9 + 8 unequal charges on the sphere S² with the logarithmic repulsion −ln r

17 classical particles lie on the unit sphere in ℝ³: 9 of kind A with charge q = 1 and 8 of kind B with charge q = 6. A pair at chord distance r has the energy qq′ times −ln r. Enclose the lowest total energy E₀.

Bounds are rounded outwards (lower ones down, upper ones up). Unless stated otherwise, gaps come from the printed bounds.

With t = x·y = 1 − r²/2, two unit charges have f(t) = −½ ln(2 − 2t). The zonal polynomials of S² are P₁ = t, P₂ = (3t² − 1)/2, P₃ = (5t³ − 3t)/2, P₄ = (35t⁴ − 30t² + 3)/8, … By the addition theorem, Σ_ij z_i z_j P_k(t_ij) ≥ 0 for any weights z.

First take z = q. Then any h = Σ c_k P_k ≤ f with c₁, c₂, … ≥ 0 gives E₀ ≥ [3249c₀ − 297h(1)]/2, as Σq = 57 and Σq² = 297. That is the Delsarte–Yudin problem for M = 361/33 ≈ 10.939 equal particles. If their low multipoles vanished, a particle's partners would have Σ t^j = M⟨t^j⟩ − 1, with the uniform average ⟨t^j⟩, that is −1, 2.6465, −1, 1.1879, −1, … The best h of degree m touches f at the nodes t of their Gauss or Radau rule, with weights w, and proves 148.5 Σ w f. The table uses the unrounded t and w.
m | t (w) | f(t) | lower bound
1 | −0.101 (9.94) | −0.3945 | −582.3
2 | −1 (2.39), 0.184 (7.55) | −0.6931, −0.2448 | −520.5
3 | −0.652 (4.54), 0.364 (5.4) | −0.5976, −0.1204 | −499.73
4 | −1 (0.8), −0.492 (4.35), 0.406 (4.79) | −0.6931, −0.5467, −0.08586 | −496.92

A single h touches f at the same t for all pairs, whatever their charges. Instead give pairs of the kinds a and b their own h_ab = c_ab + Σ G_k[a, b] P_k ≤ f. If the matrices G_k are positive semidefinite, each multipole term T_k = ½ Σ_ij q_i q_j G_k[a_i, a_j] P_k(t_ij) is nonnegative, and E is a constant plus Σ_pairs qq′(f − h_ab) + Σ T_k. A certificate of degree 4, checked in interval arithmetic, is
h_AA = −0.23404 + 0.689 P₁ + 0.3187 P₂ + 0.1849 P₃ + 0.096 P₄
h_AB = −0.2341 + 0.6425 P₁ + 0.2569 P₂ + 0.1056 P₃ + 0.0321 P₄
h_BB = −0.24895 + 0.5992 P₁ + 0.2071 P₂ + 0.0634 P₃ + 0.0108 P₄
The G_k pass an exact positivity test, with determinants 4.3×10⁻⁵, 5.2×10⁻⁶, 0.00057, 6.4×10⁻⁶. The constant is qq′c_ab for each pair, less ½q² Σ_k G_k[a, a] for each particle:
E₀ ≥ 36 × (−0.23404) + 432 × (−0.2341) + 1008 × (−0.24895) − 4.5 × 1.2886 − 144 × 0.8805 = −493.08894.

Semidefinite programs give the best certificates. The middle columns are the dual optimum's nearest shell with at least 0.05 partners, as t (partners), and are uncertified.
degree | A around A | A around B | B around B | lower bound | seconds
1 | 0.059 (8) | −0.034 (9) | −0.135 (7) | −581.4 | 0.04
2 | 0.413 (7.23) | 0.282 (6.52) | 0.128 (5.42) | −519.0 | 0.07
4 | 0.772 (6.24) | 0.545 (3.04) | 0.299 (4.07) | −493.03 | 0.1
5 | 0.842 (3.34) | 0.569 (3.49) | 0.289 (3.98) | −491.96 | 0.1
7 | 0.86 (2.38) | 0.605 (3.28) | 0.292 (3.83) | −491.162 | 0.2
12 | 0.878 (1.24) | 0.634 (3.27) | 0.293 (3.56) | −490.700 | 0.4
20 | 0.878 (1.24) | 0.634 (3.27) | 0.293 (3.56) | −490.700 | 0.8

The best of 800 numerical descents (point group C1) has its nearest pairs in these ranges (up to four in a row).
pairs | t (partners) | energy of all such pairs
A around A | 0.92 to 0.83 (1.78), 0.65 (0.22), 0.57 to 0.52 (0.44), 0.31 to 0.29 (0.44) | −6.3567
A around B | 0.66 to 0.61 (2.75), 0.43 to 0.37 (0.38), 0.28 to 0.1 (1.25), −0.04 (0.13) | −114.7044
B around B | 0.35 to 0.27 (3.5), −0.12 to −0.15 (0.75), −0.43 (0.25), −0.6 to −0.85 (2.5) | −369.4336
So −490.700 ≤ E₀ ≤ −490.494. Relative to the correlation energy (the 205.4 saved over random positions), the gap is 3.1% with a single h of degree 4, and with matrices 44% at degree 1, 14% at 2, 1.2% at 4, 0.71% at 5, 0.33% at 7, 0.10% at 12 and 0.10% at 20.

From unrounded values, the last gap comes from T₈ (19%), f − h on BB pairs (12%), f − h on AB pairs (12%), T₉ (11%) and other terms, each no larger (46% in all). In the degree-20 certificate, the top eigenvectors of G₁, G₂, …, times the charges, weight a B 5.47, 4.48, 3.18, 1.74, 0.37, −0.72, −1.38, −1.48 times as much as an A, against the charge ratio 6.